The lowest band of a two-dimensional electron in a reversing magnetic field

H = −∂²/∂x² + (−i∂/∂y − A(x))² acts in the continuum plane. The field B = A′ is 1 for x < 0, 0 for 0 < x < 2, −2 for 2 < x < 3 and 1 for x > 3, and A(0) = 0. Enclose E, the bottom of the spectrum.

Bounds are rounded outwards (lower ones down, upper ones up), and the least values of G and the parabolas' minima are rounded down. Gaps come from the printed numbers.

Here A = x, 0, −2x + 4 and x − 5 in turn. For ψ = e^(iky)f(x), the potential for f is (A − k)², with lowest level E(k). The commutator of the two velocities gives H ≥ −B ≥ −1. Keeping some kinetic energy, H ≥ −0.9775∂²/∂x² + 0.15B, a potential with steps 0.15, 0, −0.3 and 0.15 whose spectrum starts above 0.063.

From above, take f = 6 + x − x² on −2 < x < 3, and 0 elsewhere.
x | ∫f² | ∫f′² | ∫Af² | ∫A²f²
−2 to 0 | 496/15 | 62/3 | −292/15 | 1808/105
0 to 2 | 976/15 | 14/3 | 0 | 0
2 to 3 | 181/30 | 49/3 | −97/30 | 284/105
The best k is ⟨A⟩ ≈ −0.2179, with energy 0.4000 + 0.1913 − 0.0475, so E ≤ 0.544.

At k = −0.2, for any continuous F, expanding ∫(f′ + Ff)² ≥ 0 bounds E(k) by the least of G = F′ − F² + (A + 0.2)².
x | F | G | least
below −1 | −0.3 + 0.8x | 0.75 + 0.88x + 0.36x² | 0.212
−1 to −0.75 | −0.34 + 0.76x | 0.6844 + 0.9168x + 0.4224x² | 0.190
−0.75 to −0.5 | −0.37 + 0.72x | 0.6231 + 0.9328x + 0.4816x² | 0.194
−0.5 to −0.25 | −0.41 + 0.64x | 0.5119 + 0.9248x + 0.5904x² | 0.197
−0.25 to 0 | −0.44 + 0.52x | 0.3664 + 0.8576x + 0.7296x² | 0.197
0 to 0.25 | −0.44 + 0.36x | 0.2064 + 0.3168x − 0.1296x² | 0.206
0.25 to 0.5 | −0.42 + 0.28x | 0.1436 + 0.2352x − 0.0784x² | 0.197
0.5 to 0.75 | −0.4 + 0.24x | 0.12 + 0.192x − 0.0576x² | 0.201
0.75 to 1 | −0.37 + 0.2x | 0.1031 + 0.148x − 0.04x² | 0.191
1 to 1.25 | −0.33 + 0.16x | 0.0911 + 0.1056x − 0.0256x² | 0.171
1.25 to 1.5 | −0.33 + 0.16x | 0.0911 + 0.1056x − 0.0256x² | 0.183
1.5 to 1.75 | −0.33 + 0.16x | 0.0911 + 0.1056x − 0.0256x² | 0.191
1.75 to 2 | −0.33 + 0.16x | 0.0911 + 0.1056x − 0.0256x² | 0.197
2 to 2.25 | −0.41 + 0.2x | 17.6719 − 16.636x + 3.96x² | 0.199
2.25 to 2.5 | −0.23 + 0.12x | 17.7071 − 16.7448x + 3.9856x² | 0.208
2.5 to 2.75 | 1.17 − 0.44x | 15.8311 − 15.7704x + 3.8064x² | 0.195
2.75 to 3 | 4.03 − 1.48x | −0.0809 − 4.8712x + 1.8096x² | 0.208
above 3 | −1.61 + 0.4x | 20.8479 − 8.312x + 0.84x² | 0.285
So E(−0.2) ≥ 0.171, against an uncertified estimate of 0.426.

Outside −4.5 ≤ k ≤ 2.5, |A − k| ≥ 2.5 for 0 ≤ x ≤ 3. Any zero of A − k then has 2.5 magnetic lengths of uniform field on each side. Cut out with Neumann ends, that oscillator starts above 0.98|B|, and the potential is higher everywhere else, so E(k) ≥ 0.98. In between, E(k) − k² is a minimum of functions linear in k, so it's concave and lies above its chords. Fine step potentials bound E(k) at each node:
k | E(k) ≥ | parabola below E back to the last node (rounded) | its minimum
−4.5 | 0.999 | – | –
−3.6 | 0.999 | k² + 8.1000k + 17.1990 | 0.796 at −4.05
−2.7 | 0.999 | k² + 6.3000k + 10.7190 | 0.796 at −3.15
−1.7 | 0.980 | k² + 4.3810k + 5.5377 | 0.739 at −2.19
−1 | 0.655 | k² + 2.2357k + 1.8907 | 0.641 at −1.12
−0.5 | 0.479 | k² + 1.1480k + 0.8030 | 0.473 at −0.57
−0.3 | 0.431 | k² + 0.5600k + 0.5090 | 0.431 at −0.3
−0.1 | 0.434 | k² + 0.4150k + 0.4655 | 0.422 at −0.21
0.7 | 0.999 | k² + 0.1063k + 0.4346 | 0.431 at −0.05
1.6 | 0.999 | k² − 2.3000k + 2.1190 | 0.796 at 1.15
2.5 | 0.999 | k² − 4.1000k + 4.9990 | 0.796 at 2.05
The weakest stretch, −0.3 to −0.1, gives E ≥ 0.422.

Finite elements at k = −0.209 give E ≤ 0.425924. Adding nodes where the bound is weakest, with each E(k) bounded to five places:
nodes | weakest k | lower | gap/max abs(B) | seconds
2 | −1.00 | −12 | 6.2 | 0.9
4 | 0.70 | −2.3 | 1.4 | 1
7 | 1.60 | 0.18 | 0.12 | 2
11 | −0.21 | 0.4231 | 0.0014 | 4
14 | −0.21 | 0.425881 | 2.2e-5 | 4
With 14 nodes, the parabolas stay above the unrounded upper bound outside [−0.23, −0.19], so any minimizing k lies there.

At k = −0.209, ⟨x⟩ ≈ 0.81, ⟨(A − k)²⟩ ≈ 0.169 and E″ ≈ 1.4, and the regions hold 0.2237, 0.6581, 0.0954 and 0.0228 of the state (uncertified). The band dips at least 0.574 below the bulk Landau level 1.